Raising a lower bound a few operators at a time: 4 electrons in 5 orbitals of the cation B1=[C+]N1

The cation CHBN⁺ (SMILES B1=[C+]N1). Bond lengths in Å: B–C 1.48; B–N 1.37. We keep 4 electrons in 5 localized RHF/6-31G orbitals, and freeze the other 14. Filled in the mean field: 1 = σ(B–C), 2 = sp(C). Empty: 3 = sp(B), 4 = π*(B–N), 5 = σ*(B–C).

Let a_p and b_p remove an up and a down electron from orbital p, and E_pq = a_p†a_q + b_p†b_q. Then H = Σ h_pq E_pq + ½ Σ (pq|rs) (E_pq E_rs − δ_qr E_ps) is defined by these rounded integrals, with h_pq = h_qp and (pq|rs) = (qp|rs) = (rs|pq). Any others are set to zero. That can drop small repulsion integrals, apart from their mean field, which we add to h. With that and the rounding, this H is only a model of the active space. Energies are in millihartree.
h11 = −2310, h22 = −2153, h33 = −1416, h44 = −1446, h55 = −1666, h12 = −119, h13 = 102, h15 = 240, h23 = −16, h25 = 49, h35 = −166
(11|11) = 608, (11|22) = 396, (11|33) = 397, (11|44) = 411, (11|55) = 554, (22|22) = 663, (22|33) = 230, (22|44) = 263, (22|55) = 465, (33|33) = 548, (33|44) = 426, (33|55) = 364, (44|44) = 459, (44|55) = 380, (55|55) = 560
(12|12) = 20, (13|13) = 31, (14|14) = 36, (15|15) = 140, (23|23) = 2, (24|24) = 2, (25|25) = 47, (34|34) = 29, (35|35) = 15, (45|45) = 26
(11|12) = 9, (11|13) = −43, (11|15) = −9, (11|23) = 7, (11|25) = −55, (11|35) = −5, (22|12) = 14, (22|13) = −31, (22|15) = −126, (22|25) = 36, (22|35) = −3, (33|12) = −15, (33|13) = 25, (33|15) = 77, (33|23) = 11, (33|25) = −34, (33|35) = −4, (44|12) = −12, (44|13) = −5, (44|15) = 60, (44|23) = 9, (44|25) = −29, (44|35) = −6, (55|12) = 11, (55|13) = −32, (55|15) = −61, (55|23) = 6, (55|25) = −33, (55|35) = −4
(12|13) = −2, (12|15) = −26, (12|23) = −3, (12|25) = −21, (13|15) = 20, (13|23) = −4, (13|25) = 3, (13|35) = 15, (14|24) = −4, (14|34) = 13, (14|45) = 30, (15|23) = 2, (15|25) = −8, (15|35) = 5, (23|35) = −4, (24|45) = −4, (34|45) = 11

E₀ is the lowest energy of this finite-basis H for 4 electrons with total spin 0. ⟨H⟩ is linear in the moments γ_pq = ⟨E_pq⟩ and Γ(pq|rs) = ⟨E_pq E_rs⟩ − δ_qr γ_ps, the spin-free one- and two-electron reduced density matrices (RDMs). As H is real, we can take the state to be real, with γ_pq = γ_qp and Γ(pq|rs) = Γ(rs|pq) = Γ(qp|sr). Minimizing ⟨H⟩ over all values of the moments that meet a chosen set of necessary conditions is a semidefinite program, and gives a lower bound (the variational 2-RDM method, or bootstrap).

Our operators are the excitations E_pq, the triplet excitations M_pq = √6 b_p†a_q, the singlet pairs S_pq = b_q a_p + b_p a_q, the triplet pairs T_pq = √6 a_q a_p, the hole pairs S† and T†, and c_p = √2 a_p and c†. The square roots only clear fractions. Averaging a state over all directions of its spin leaves γ and Γ unchanged, so we always do so, for trial states too. Then γ and Γ determine the averages of our operators' products. Normal ordering gives
⟨E_pq†E_rs⟩ = δ_pr γ_qs + Γ(qp|rs)
⟨M_pq†M_rs⟩ = 3δ_pr γ_qs − Γ(qp|rs) − 2Γ(qs|rp)
⟨S_pq†S_rs⟩ = Γ(pr|qs) + Γ(ps|qr)
⟨T_pq†T_rs⟩ = Γ(pr|qs) − Γ(ps|qr)
For holes, add 2δ_pq w_rs + 2δ_rs w_pq − δ_ps w_rq − δ_rq w_ps to each Γ(pq|rs), where w = δ − γ.

The N-representability conditions that we impose are:
- Sum rules, two for the number of electrons and one for the total spin: Σ γ_pp = 4, Σ_r Γ(pq|rr) = 3γ_pq and Σ_r Γ(pr|rq) = 0.
- Box bounds: 0 ≤ γ_pp ≤ 2, 0 ≤ Γ(pp|qq) ≤ 4, and any other γ is within ±1 and Γ within ±2.
- ⟨A†A⟩ ≥ 0 for each single operator A above.
- The square O†O has ⟨O†O⟩ ≥ 0 for every real combination O of the operators in a chosen basis, so that their moment matrix ⟨A†B⟩ is positive semidefinite. It has a block for each type of operator, and the constant 1 counts as type E. Complete blocks give the P (S, T), Q (S†, T†) and G (E, M) conditions.

This H is small enough to diagonalize, so we do that first. To make a trial state, we take the main kets of the exact lowest state, and optimize and round their amplitudes. This trial state, which we don't normalize, gives an upper bound. In its kets, pq creates the singlet pair a_p†b_q† + a_q†b_p†, and pp creates a_p†b_p†.
ψ = 500|11 22⟩ − 53|22 55⟩ − 28|11 23⟩ − 25|22 33⟩ − 24|22 35⟩ − 23|11 55⟩ + 18|13 22⟩ − 15|11 25⟩ − 15|22 44⟩ − 13|12 55⟩ − 11|12 33⟩ − 8|11 35⟩ − 8|12 35⟩ − 5|11 33⟩ − 4|12 44⟩ + 4|15 23⟩ + 3|15 22⟩
Its energy is U ≈ −6133.004, and its correlation energy, counted from its first ket, is 22. The orbitals hold 1.96, 1.98, 0.02, 0.00 and 0.04 electrons. By the gap we mean U minus the lower bound, and by a gain or loss a rise or fall of the lower bound. We also solve with complete blocks beforehand, and use that bound and E₀ to judge our progress and decide when to stop.

We start with the operators that come nearest to annihilating ψ, those whose ⟨A†A⟩ in ψ is under 0.5 times its average over all states with this number and spin:
Block E: all but the constant, E11, E22, E31, E32, E41, E42, E51 and E52
Block M: all but M31, M32, M41, M42, M51 and M52
Block S: all but S11, S12 and S22
Block S†: all but S33†, S34†, S35†, S44†, S45† and S55†
Block T: all but T12
Block T†: all but T34†, T35† and T45†
Block c: c3, c4, c5
Block c†: c1†, c2†
The bound is then −6793.

At each step we look for single operators or small groups that would rule out the current minimizer, and shortlist them, mainly by cheap estimates that use ψ. We try each candidate by solving again, and keep the one that raises the bound most per operator. Those that we show or work through are picked afterwards: the winner, and a sample that favours large gains and violations. Choices are made before rounding, and ties or very near ties are broken arbitrarily. Gains, losses and computed bounds follow from the rounded gaps, so a very small gain or loss shows as zero. Moments, matrix entries, weights and other diagnostics are each rounded from unrounded values, so they can disagree in the last digits, or show as zero when small. Numbers are computed in floating point unless they are called proved. Proved bounds are rounded outwards, and the windows between them come from the printed numbers, as do percentages. By the minimizer we mean the optimal moments, taken near their analytic centre if they aren't unique.

The dual solution is a certificate: it writes ⟨H⟩ as the bound plus nonnegative terms, such as weighted squares. A term's slack is its value in ψ, so the slacks add up to the gap and show where the bound, or ψ, falls short. In a tight certificate, an operator's square can therefore have a large weight only if the operator nearly annihilates ψ. A certificate's split into squares isn't unique, so squares that we quote in different places can come from different splits.

Step 1. The gap is 660. We try 30 candidates.
Slack in each block or other part of the certificate, leaving out any that rounds to zero: box bounds 640, single operators 2, E 8, M 5, S 1, S† 3, T 1.
Terms with most slack, taking at most one from each block: 140(2 + Γ(15|15)) has 251; 47(2 + Γ(25|25)) has 90; 40(2 + Γ(13|15)) has 76.
The off-diagonal moments that lower the minimizer's energy most, relative to ψ, are Γ(15|15) = −2 (−0.20 in ψ; coefficient 140 in ⟨H⟩, counting every term with this moment), γ25 = −1 (−0.05 in ψ; coefficient 98 in ⟨H⟩) and Γ(25|25) = −2 (−0.09 in ψ; coefficient 47 in ⟨H⟩).
As a check, we then solve for each operator not yet in block E, with these gains: the constant → 2; E11 → 2; E22 → 2; E31 → 157; E32 → 30; E41 → 84; E42 → 22; E51 → 356; E52 → 128.
And for each not yet in block M: M31 → 165; M32 → 40; M41 → 86; M42 → 22; M51 → 379; M52 → 137.
And for each not yet in block S: S11 → 445; S12 → 82; S22 → 100.
And for each not yet in block S†: S33† → 80; S34† → 0; S35† → 96; S44† → 90; S45† → 2; S55† → 367.
And for each not yet in block T: T12 → 2.
And for each not yet in block T†: T34† → 0; T35† → 2; T45† → 2.
And for each not yet in block c: c1 → 0; c2 → 2.
And for each not yet in block c†: c3† → 0; c4† → 0; c5† → 2.
The best of these is also the best of our candidates. We keep S11, which takes a singlet pair from σ(B–C).

In tables, O combines the new operators, and perhaps some already in the basis, so that its square has a negative average at the minimizer.

Step 2. The gap is 215.1. We try 31 candidates, and show 9.
Terms with most slack: 47(2 + Γ(25|25)) has 90; 16(2 − Γ(15|25)) has 31; the square of S55 + 0.35 S11 + 0.28 S35 + 0.23 S33 + … with weight 100 has 20.
Off the diagonal, the energy is lowered most by Γ(15|22) = 0.68 (0.01 in ψ; coefficient −252 in ⟨H⟩), γ25 = −1 (−0.05 in ψ; coefficient 98 in ⟨H⟩), Γ(25|25) = −2 (−0.09 in ψ; coefficient 47 in ⟨H⟩) and Γ(22|25) = −1.06 (−0.06 in ψ; coefficient 72 in ⟨H⟩).
The minimizer has Γ(24|24) = −2 (0.00 in ψ; coefficient 2 in ⟨H⟩), γ22 = 1.57, γ44 = 0.00 and Γ(24|42) = 0.00. For O = E24 + 0.7 E42,
⟨O†O⟩ = [γ44 + Γ(24|42)] + 0.49[γ22 + Γ(24|42)] + 1.4Γ(24|24) = 0.00 + 0.77 − 2.80 = −2.03, against 1.0 in ψ.
Adding E42 would constrain Γ(14|24), Γ(24|24) and γ25, whose box-bound terms have slack 16 + 4 + 2 = 22. It gains 20.4.
Other candidates:
add | O | ⟨O†O⟩ | in ψ | gain
E32 | E32 − 0.9 E13 + 0.9 E15 | −5.4 | 2.0 | 25.3
E52 | E52 + 0.9 E13 − 0.9 E15 | −5.5 | 1.9 | 111.8
M32 | M32 − 0.9 M15 − 0.9 M23 | −18 | 6.0 | 40.7
M52 | M52 − 0.9 M13 + 0.9 M15 | −17 | 5.9 | 135.2
S12 | S12 − 0.8 S33 + 0.8 S35 | −11 | 1.9 | 83.8
S22 | S22 + 0.9 S44 + 0.8 S33 | −11 | 3.9 | 100.0
S33† | S22† + 0.7 S33† | −4.2 | 1.9 | 24.7
S55† | S22† + 0.7 S55† | −3.9 | 1.7 | 125.1
We keep M52, which moves an electron from sp(C) to σ*(B–C) and flips its spin.

Step 3. The gap is 79.9. We try 23 candidates, and show 7.
Terms with most slack: 8.0(2 − Γ(14|24)) has 16; 8.0(2 − Γ(13|23)) has 16.
Off the diagonal, the energy is lowered most by Γ(15|22) = 0.19 (0.01 in ψ; coefficient −252 in ⟨H⟩), γ35 = 0.13 (0.02 in ψ; coefficient −332 in ⟨H⟩), Γ(15|15) = −0.43 (−0.20 in ψ; coefficient 140 in ⟨H⟩) and γ12 = 0.11 (0.02 in ψ; coefficient −238 in ⟨H⟩).
The minimizer has Γ(23|23) = −2 (−0.02 in ψ; coefficient 2 in ⟨H⟩), γ22 = 1.73, γ33 = 0.22, Γ(22|22) = 1.51 and Γ(33|33) = 0.04. For O = S22† + 0.7 S33†,
⟨O†O⟩ = [4 − 4γ22 + 2Γ(22|22)] + 0.49[4 − 4γ33 + 2Γ(33|33)] + 2.8Γ(23|23) = 0.10 + 1.57 − 5.60 = −3.93, against 1.9 in ψ.
Adding S33† would constrain Γ(13|23) and Γ(23|23), whose box-bound terms have slack 16 + 4 = 20. It gains 18.0.
Other candidates:
add | O | ⟨O†O⟩ | in ψ | gain
E31 | E25 + 0.7 E31 | −1.8 | 1.0 | 22.0
M32 | M23 − 0.7 M32 | −6.1 | 2.8 | 27.2
M42 | M24 − 0.7 M42 | −5.9 | 2.9 | 19.3
S12 | S44 − 0.8 S12 | −5.3 | 1.2 | 38.7
S22 | S44 + 0.7 S22 | −4.1 | 1.9 | 14.8
S44† | S22† + 0.6 S44† | −3.3 | 1.4 | 17.2
We keep S12, which takes a singlet pair from σ(B–C) and sp(C). The new certificate has S12 in the square of S25 − 0.88 S35 + 0.88 S55 + 0.44 S44 − 0.15 S12 + …, with weight 31, and its cross terms with S12 supply all of the coefficient −8 of Γ(14|24) in ⟨H⟩.

If a square averages to −v at the minimizer, forcing it up to zero should raise the bound by about kv²/2, where k is its stiffness. A new operator often gains more than that, since it allows other squares too. One extra solve gives the stiffness of every square: 1/k = gᵀ(∇²Φ)⁻¹g, where g is the gradient of that average with respect to the independent moments, and Φ = −μ Σ log det is the interior-point solver's barrier, summed over the blocks and scalar inequalities, at the central path's point with μ = gap/200. These estimates can be a poor guide, so we leave them out at steps where box bounds account for much of the gap, and out of a step's table, or its set of worked examples, if that has an estimate far above the gap.

Step 4. The gap is 41.2. We try 22 candidates, and show 12.
Terms with most slack: the square of S55 + 0.34 S35 + 0.31 S11 + 0.25 S33 + … with weight 111 has 14; the square of M12 − 0.8 M25 − 0.44 M21 + 0.31 M22 + … with weight 28 has 9; 2.0(2 + Γ(24|24)) has 4.0.
(a) The minimizer has Γ(23|23) = −2 (−0.02 in ψ; coefficient 2 in ⟨H⟩), γ22 = 1.73, γ33 = 0.23, Γ(22|22) = 1.49 and Γ(33|33) = 0.05. For O = S22† + 0.7 S33†,
⟨O†O⟩ = [4 − 4γ22 + 2Γ(22|22)] + 0.49[4 − 4γ33 + 2Γ(33|33)] + 2.8Γ(23|23) = 0.06 + 1.56 − 5.60 = −3.98, against 1.9 in ψ.
Adding S33† would give the enlarged matrix the lowest eigenvalue −2.7, whose eigenvector's square has stiffness 5.7, which suggests a gain of 21. It gains 4.6.
(b) The minimizer has Γ(23|32) = 0.08. For O = E23 + 0.7 E32,
⟨O†O⟩ = [γ33 + Γ(23|32)] + 0.49[γ22 + Γ(23|32)] + 1.4Γ(23|23) = 0.31 + 0.89 − 2.80 = −1.60, against 1.0 in ψ.
Adding E32 would give eigenvalue −1.2 and stiffness 21, so we expect 15. It gains 4.8.
(c) The minimizer has Γ(24|24) = −2 (0.00 in ψ; coefficient 2 in ⟨H⟩) and Γ(44|44) = 0.00. For O = S44 + 0.7 S22,
⟨O†O⟩ = 2Γ(44|44) + 0.98Γ(22|22) + 2.8Γ(24|24) = 0.00 + 1.46 − 5.60 = −4.14, against 1.9 in ψ.
Adding S22 would give eigenvalue −4.4 and stiffness 5.2, so we expect 50, except that a gain can't exceed the gap. It gains 16.2.
Gains from other candidates: E42 → 3.9; E51 → 15.5; E52 → 1.4; M32 → 6.4; M51 → 13.0; S33† and S44† → 8.7; S44† → 3.9; S55† → 9.9; T12 → 1.6.
We keep S22, which takes a singlet pair from sp(C).

Step 5. The gap is 25.01. We try 25 candidates, and show 12.
Terms with most slack: the square of S55 + 0.34 S35 + 0.29 S11 + 0.26 S33 + … with weight 120 has 11; the square of M12 + 0.35 M22 − 0.3 M21 + 0.21 M35 + … with weight 40 has 6; the square of E15 + 0.69 E33 + 0.37 E53 − 0.31 E55 + … with weight 159 has 3.8.
(a) The minimizer has Γ(13|25) = −0.48 (0.02 in ψ; coefficient 6 in ⟨H⟩), Γ(15|23) = 0.53 (0.06 in ψ; coefficient 4 in ⟨H⟩), Γ(11|22) = 3.36, Γ(12|21) = −1.58, Γ(33|55) = 0.07 and Γ(35|53) = −0.01. For O = T35 + 0.2 T12,
⟨O†O⟩ = [Γ(33|55) − Γ(35|53)] + 0.04[Γ(11|22) − Γ(12|21)] + 0.4[Γ(13|25) − Γ(15|23)] = 0.080 + 0.198 − 0.404 = −0.126, against 0.21 in ψ.
Adding T12 would give eigenvalue −0.16 and stiffness 24, so we expect 0.31. It gains 0.71.
(b) The minimizer has Γ(11|22) = 3.36 (3.88 in ψ) and Γ(12|21) = −1.58 (−1.94 in ψ; coefficient 20 in ⟨H⟩). For A = T12† and B = T35†,
⟨A†A⟩ = 6 − 3γ11 − 3γ22 + Γ(11|22) − Γ(12|21) = 0.07
⟨A†B⟩ = Γ(13|25) − Γ(15|23) = −1.01, ⟨B†B⟩ = 6 − 3γ33 − 3γ55 + Γ(33|55) − Γ(35|53) = 4.96
So O = A + 0.2B has ⟨O†O⟩ = −0.14, against 0.21 in ψ.
Adding T35† would give eigenvalue −0.15 and stiffness 24, so we expect 0.27. It gains 0.62.
(c) The minimizer has Γ(15|33) = −0.117 (−0.01 in ψ; coefficient 154 in ⟨H⟩), Γ(15|15) = −0.40 (−0.20 in ψ; coefficient 140 in ⟨H⟩), Γ(15|51) = −0.079 (−0.01 in ψ; coefficient 140 in ⟨H⟩), γ11 = 1.88, γ33 = 0.22, γ55 = 0.152 and Γ(33|33) = 0.05. For O = E15 + 0.4 E33 + 0.2 E51,
⟨O†O⟩ = [γ55 + Γ(15|51)] + 0.16[γ33 + Γ(33|33)] + 0.04[γ11 + Γ(15|51)] + 0.96Γ(15|33) + 0.4Γ(15|15) = 0.073 + 0.043 + 0.072 − 0.112 − 0.160 = −0.084, against 0.024 in ψ.
Adding E51 would give eigenvalue −0.14 and stiffness 190, so we expect 1.9. It gains 12.01.
Gains from other candidates: the constant → 1.34; E22 → 2.06; E22 and E51 → 13.72; E31 and E51 → 15.74; M32 → 0.80; M51 → 8.52; S33† → 1.42; S35† → 0.85; S55† → 6.32.
We keep E51, which moves an electron from σ(B–C) to σ*(B–C). To see why E15 and E51 go together, note that E15|22 55⟩ = E51|11 22⟩. These kets have amplitudes −53 and 500 in ψ, so they cancel in E15 + 0.11 E51. Its square averages to 0.0081 in ψ, against 0.030 for E15 alone. The new certificate has E51 in the square of E15 + 0.57 E33 + 0.3 E25 + 0.15 E51 + …, with weight 201, and its cross terms with E51 supply 60 of the coefficient 140 of Γ(15|15) in ⟨H⟩.

Step 6. The gap is 13.00. We try 23 candidates, and show 10.
(a) The minimizer has Γ(11|11) = 1.86 (1.95 in ψ) and Γ(13|15) = −0.18 (−0.09 in ψ; coefficient 40 in ⟨H⟩). For A = S11†, B = S35† and C = S55†,
⟨A†A⟩ = 4 − 4γ11 + 2Γ(11|11) = 0.04
⟨A†B⟩ = 2Γ(13|15) = −0.35, ⟨B†B⟩ = 2 − γ33 − γ55 + Γ(33|55) + Γ(35|53) = 1.84
⟨A†C⟩ = 2Γ(15|15) = −0.53, ⟨B†C⟩ = −2γ35 + 2Γ(35|55) = −0.10, ⟨C†C⟩ = 4 − 4γ55 + 2Γ(55|55) = 3.76
So O = A + 0.2B + 0.1C has ⟨O†O⟩ = −0.10, against 0.035 in ψ.
Adding S35† and S55† would give eigenvalue −0.15 and stiffness 380, so we expect 4.3. They gain 6.91, and separately they gain 2.86 and 2.53.
(b) The minimizer has Γ(11|11) = 1.86 (1.95 in ψ) and Γ(13|13) = −0.25 (−0.10 in ψ; coefficient 31 in ⟨H⟩). For A = S11† and B = S33†,
⟨A†A⟩ = 4 − 4γ11 + 2Γ(11|11) = 0.035
⟨A†B⟩ = 2Γ(13|13) = −0.50, ⟨B†B⟩ = 4 − 4γ33 + 2Γ(33|33) = 3.60
So O = A + 0.1B has ⟨O†O⟩ = −0.029, against 0.075 in ψ.
Adding S33† would give eigenvalue −0.082 and stiffness 360, so we expect 1.2. It gains 2.33.
(c) The minimizer has Γ(11|55) = 0.10 (0.02 in ψ) and Γ(13|25) = −0.25 (0.02 in ψ; coefficient 6 in ⟨H⟩). For A = M15, B = M23 and C = M51,
⟨A†A⟩ = 3γ55 − 2Γ(11|55) − Γ(15|51) = 0.08
⟨A†B⟩ = −2Γ(12|35) − Γ(15|32) = −0.05, ⟨B†B⟩ = 3γ33 − 2Γ(22|33) − Γ(23|32) = 0.05
⟨A†C⟩ = −3Γ(15|15) = 0.79, ⟨B†C⟩ = −2Γ(13|25) − Γ(15|23) = 0.25, ⟨C†C⟩ = 3γ11 − 2Γ(11|55) − Γ(15|51) = 5.59
So O = A + 0.7B − 0.2C has ⟨O†O⟩ = −0.13, against 0.074 in ψ.
Adding M51 would give eigenvalue −0.11 and stiffness 370, so we expect 2.2. It gains 3.83.
Gains from other candidates: E31 → 3.73; E32 → 0.69; M31 and M51 → 6.68; S33†, S35† and S55† → 9.32; S33† and S55† → 5.80; S55† → 2.53; T12 → 0.83.
We keep M51, which moves an electron from σ(B–C) to σ*(B–C) and flips its spin. Note that M15|22 55⟩ = −M51|11 22⟩. These kets have amplitudes −53 and 500 in ψ, so they cancel in M15 − 0.11 M51. Its square averages to 0.019 in ψ, against 0.084 for M15 alone. The new certificate has M51 in the square of M15 + 0.33 M22 + 0.32 M23 − 0.14 M51 + …, with weight 60, and its cross terms with M51 supply 48 of the coefficient 140 of Γ(15|15) in ⟨H⟩.

Step 7. The gap is 9.17. We try 24 candidates, and show 7.
Slack by part: E 2.0, M 3.3, S 2.9, S† 0.6, T 0.4.
Terms with most slack: the square of S33 + 0.83 S44 + 0.58 S55 + 0.47 S35 + … with weight 38 has 2.1; the square of M11 + 0.99 M33 + 0.97 M25 − 0.86 M12 + … with weight 14 has 1.9.
add | lowest eigenvector of the enlarged matrix | eigenvalue −v | eigenvector's square in ψ | k | kv²/2 | gain
E11 | 0.8 E13 + 0.4 E15 + 0.3 E33 − 0.08 E11 + … | −0.021 | 0.023 | 1100 | 0.24 | 0.90
E31 | 0.8 E13 + 0.4 E15 + 0.2 E25 + 0.1 E31 + … | −0.029 | 0.018 | 3300 | 1.4 | 1.99
M31 | 0.6 M15 + 0.6 M13 − 0.3 M11 − 0.2 M31 + … | −0.10 | 0.069 | 210 | 1.1 | 2.85
M41 | 0.9 M14 − 0.4 M54 − 0.09 M45 − 0.05 M41 + … | −0.0046 | 0.0030 | 2700 | 0.03 | 0.11
S33†, S35†, S55† | 0.8 S11† + 0.3 S13† + 0.3 S22† + 0.2 S15† + … | −0.16 | 0.048 | 290 | 3.7 | 6.03
S55† | 0.7 S22† + 0.7 S11† + 0.2 S12† + 0.1 S55† + … | −0.045 | 0.022 | 1700 | 1.7 | 2.03
T12 | 0.7 T35 + 0.6 T23 − 0.3 T25 + 0.04 T12 + … | −0.0065 | 0.0068 | 3300 | 0.07 | 0.14
We keep M31, which moves an electron from σ(B–C) to sp(B) and flips its spin.

Step 8. The gap is 6.32. We try 22 candidates, and show 9.
Slack by part: E 1.4, M 2.1, S 1.8, S† 0.8, T 0.2.
add | eigenvector | −v | in ψ | k | kv²/2 | gain
E11, E22 | 0.7 E15 − 0.5 E22 + 0.4 E11 + 0.2 E21 + … | −0.017 | 0.015 | 6900 | 1.0 | 1.67
E22 | 0.7 E13 + 0.4 E15 + 0.4 E33 − 0.04 E22 + … | −0.0043 | 0.0080 | 10000 | 0.09 | 0.36
E31 | 0.8 E13 + 0.4 E15 + 0.4 E25 + 0.08 E31 + … | −0.011 | 0.0048 | 7600 | 0.46 | 0.89
E41 | E14 − 0.3 E54 + 0.1 E24 + 0.06 E41 + … | −0.0046 | 0.0021 | 11000 | 0.12 | 0.26
M32 | 0.6 M12 − 0.5 M25 + 0.4 M13 + 0.07 M32 + … | −0.020 | 0.057 | 1500 | 0.30 | 0.50
S35† | 0.9 S22† + 0.3 S11† + 0.2 S15† + 0.1 S35† + … | −0.017 | 0.028 | 1400 | 0.20 | 0.49
S35†, S55† | 0.7 S22† + 0.7 S11† + 0.1 S35† + 0.1 S55† + … | −0.080 | 0.017 | 690 | 2.2 | 2.57
S55† | 0.7 S22† + 0.7 S11† + 0.2 S12† + 0.1 S55† + … | −0.048 | 0.020 | 1900 | 2.2 | 2.27
T12 | 0.8 T35 + 0.5 T23 − 0.2 T15 + 0.03 T12 + … | −0.0028 | 0.0042 | 10000 | 0.04 | 0.06
We keep S55†, which puts a singlet pair into σ*(B–C). Note that S22†|11 55⟩ = S55†|11 22⟩. These kets have amplitudes −23 and 500 in ψ, so they cancel in S22† + 0.046 S55†. Its square averages to 0.0025 in ψ, against 0.011 for S22† alone. The new certificate has S55† in the square of S22† + 0.31 S11† + 0.27 S25† + 0.08 S55† + …, with weight 79, and its cross terms with S55† supply 24 of the coefficient 47 of Γ(25|25) in ⟨H⟩.

Step 9. The gap is 4.05. We try 21 candidates.
Terms with most slack: the square of E15 + 0.69 E33 + 0.38 E44 − 0.36 E35 + … with weight 206 has 1.2; the square of S44 + 0.46 S33 + 0.35 S55 + 0.24 S13 + … with weight 73 has 0.7.
As a check, we then solve for each operator not yet in block E, with these gains: the constant → 0.10; E11 → 0.08; E22 → 0.13; E31 → 0.70; E32 → 0.27; E41 → 0.33; E42 → 0.00; E52 → 0.07.
And for each not yet in block M: M32 → 0.29; M41 → 0.51; M42 → 0.01.
And for each not yet in block S†: S33† → 0.22; S34† → 0.00; S35† → 0.30; S44† → 0.11; S45† → 0.00.
And for each not yet in block T: T12 → 0.03.
The best of these is also the best of our candidates. We keep E31, which moves an electron from σ(B–C) to sp(B).

Step 10. The gap is 3.35. We try 22 candidates, and show 6.
Slack by part: E 0.77, M 0.75, S 1.05, S† 0.55, T 0.23.
add | eigenvector | −v | in ψ | k | kv²/2 | gain
E41 | E14 + 0.1 E24 − 0.1 E54 + 0.06 E41 + … | −0.0055 | 0.0023 | 17000 | 0.26 | 0.38
M32 | 0.5 M15 + 0.4 M13 + 0.4 M12 + 0.07 M32 + … | −0.016 | 0.021 | 1100 | 0.14 | 0.29
S33†, S35† | 0.8 S11† + 0.3 S22† + 0.3 S15† + 0.2 S13† + … | −0.032 | 0.0066 | 1100 | 0.56 | 1.08
S33†, S35†, S44† | 0.9 S11† + 0.2 S15† + 0.2 S13† + 0.2 S22† + … | −0.043 | 0.0067 | 1200 | 1.1 | 1.77
S35†, S44† | 0.9 S11† + 0.3 S22† + 0.2 S15† + 0.2 S12† + … | −0.023 | 0.013 | 1700 | 0.45 | 0.61
T35† | 0.8 T15† + 0.4 T25† + 0.4 T12† + 0.03 T35† + … | −0.0016 | 0.0066 | 4900 | 0.01 | 0.02
We keep S33†, S35† and S44†. The new certificate has S44† in the square of S11† + 0.25 S25† + 0.24 S15† + 0.04 S44† + …, with weight 77, and its cross terms with S44† supply 13 of the coefficient 36 of Γ(14|14) in ⟨H⟩.

Step 11. The gap is 1.582. We try 15 candidates, and show 8.
Terms with most slack: the square of E15 + 0.56 E33 + 0.34 E44 + 0.31 E53 + … with weight 256 has 0.51; the square of S11† + 0.44 S15† − 0.35 S22† + 0.33 S25† + … with weight 56 has 0.19.
add | eigenvector | −v | in ψ | k | kv²/2 | gain
1 | 0.6 E13 − 0.4 E25 + 0.4 E23 − 0.03 + … | −0.00043 | 0.0018 | 33000 | 0.003 | 0.014
E11 | 0.6 E13 − 0.5 E25 + 0.4 E23 − 0.017 E11 + … | −0.00048 | 0.0016 | 26000 | 0.003 | 0.009
E22 | 0.5 E13 − 0.4 E25 + 0.4 E15 − 0.017 E22 + … | −0.00044 | 0.0019 | 47000 | 0.005 | 0.023
E22, E32, E52 | 0.7 E15 + 0.4 E13 − 0.4 E25 + 0.2 E23 + … | −0.0045 | 0.0026 | 16000 | 0.16 | 0.370
E32 | 0.8 E15 + 0.3 E13 + 0.3 E33 − 0.04 E32 + … | −0.0025 | 0.0030 | 32000 | 0.10 | 0.251
E41 | 0.9 E14 − 0.4 E54 + 0.2 E24 + 0.04 E41 + … | −0.0013 | 0.00036 | 49000 | 0.041 | 0.078
M41 | 0.9 M14 − 0.5 M54 − 0.1 M45 − 0.04 M41 + … | −0.0037 | 0.0011 | 11000 | 0.075 | 0.121
M42 | 0.9 M54 − 0.3 M14 + 0.3 M34 + 0.006 M42 + … | −0.00016 | 0.0014 | 32000 | <0.001 | 0.003
We keep E32, which moves an electron from sp(C) to sp(B).

Step 12. The gap is 1.331. We try 12 candidates.
As a check, we then solve for each operator not yet in block E, with these gains: the constant → 0.018; E11 → 0.018; E22 → 0.020; E41 → 0.071; E42 → 0.001; E52 → 0.092.
And for each not yet in block M: M32 → 0.025; M41 → 0.151; M42 → 0.003.
And for each not yet in block T: T12 → 0.013.
The best of these is also the best of our candidates. We keep M41, which moves an electron from σ(B–C) to π*(B–N) and flips its spin. Note that M14|22 44⟩ = −M41|11 22⟩. These kets have amplitudes −15 and 500 in ψ, so they cancel in M14 − 0.03 M41. Its square averages to 0.00044 in ψ, against 0.0056 for M14 alone. The new certificate has M41 in the square of M54 − 0.96 M14 + 0.27 M45 + 0.04 M41 + …, with weight 34, and its cross terms with M41 supply 7.3 of the coefficient 36 of Γ(14|14) in ⟨H⟩.

With 14 operators added, the bound is −6134.184 and the gap is 1.180. We stop here, because little is left to gain in this way.

To judge what completing one block would gain, we can add up kv²/2 over the negative eigenvectors that it would have at the last minimizer:
block | lowest eigenvalue | Σ kv²/2 | gain
E | −0.0033 | 0.19 | 0.286
M | −0.00051 | 0.005 | 0.017
S† | 0 | 0 | 0.000
T | −0.00052 | 0.006 | 0.011
T† | 0.0022 | 0 | 0.000
Completing every block, which gives all of P, Q and G, would leave a gap of 0.892. Adding the T1 and T2 conditions as well, ⟨O†O + OO†⟩ ≥ 0 for every cubic O, would leave 0.098.

To see which of the first 11 choices still matter, we take each out of the final basis in turn:
operators | gain when added | loss if removed now
S11 | 445 | 3.01
M52 | 135.2 | 0.097
S12 | 38.7 | 1.066
S22 | 16.2 | 1.097
E51 | 12.01 | 6.88
M51 | 3.83 | 0.161
M31 | 2.85 | 0.194
S55† | 2.27 | 2.87
E31 | 0.70 | 0.976
S33†, S35†, S44† | 1.77 | 1.345
E32 | 0.251 | 0.281

The sum-of-squares certificate for the conditions that we chose, rounded to rational numbers and verified in exact arithmetic, proves E₀ ≥ −6134.185. These are some of its main squares:
weight | operator | slack
305 | E15 + 0.47 E33 + 0.29 E53 + 0.22 E44 + … | 0.40
120 | M55 + 0.63 M11 − 0.39 M53 + 0.18 M21 + … | 0.08
107 | S55 − 0.26 S13 − 0.25 S35 + 0.2 S44 + … | 0.09
90 | S22† + 0.42 S25† + 0.11 S11† + 0.05 S23† + … | 0.05
64 | S11† + 0.27 S25† + 0.23 S15† + 0.1 S55† + … | 0.10
29 | M25 + 0.72 M21 + 0.35 M12 + 0.32 M15 + … | 0.05
Since E15 takes an electron from the nearly empty σ*(B–C), it nearly annihilates ψ, and its square averages to only 0.030 there.

With the trial state, we have proved −6134.185 ≤ E₀ ≤ −6133.003, a window of 1.182, or 5.4% of ψ's correlation energy. Our earlier diagonalization gave E₀ ≈ −6133.101, so the lower bound is off by 1.084 and the upper by 0.098.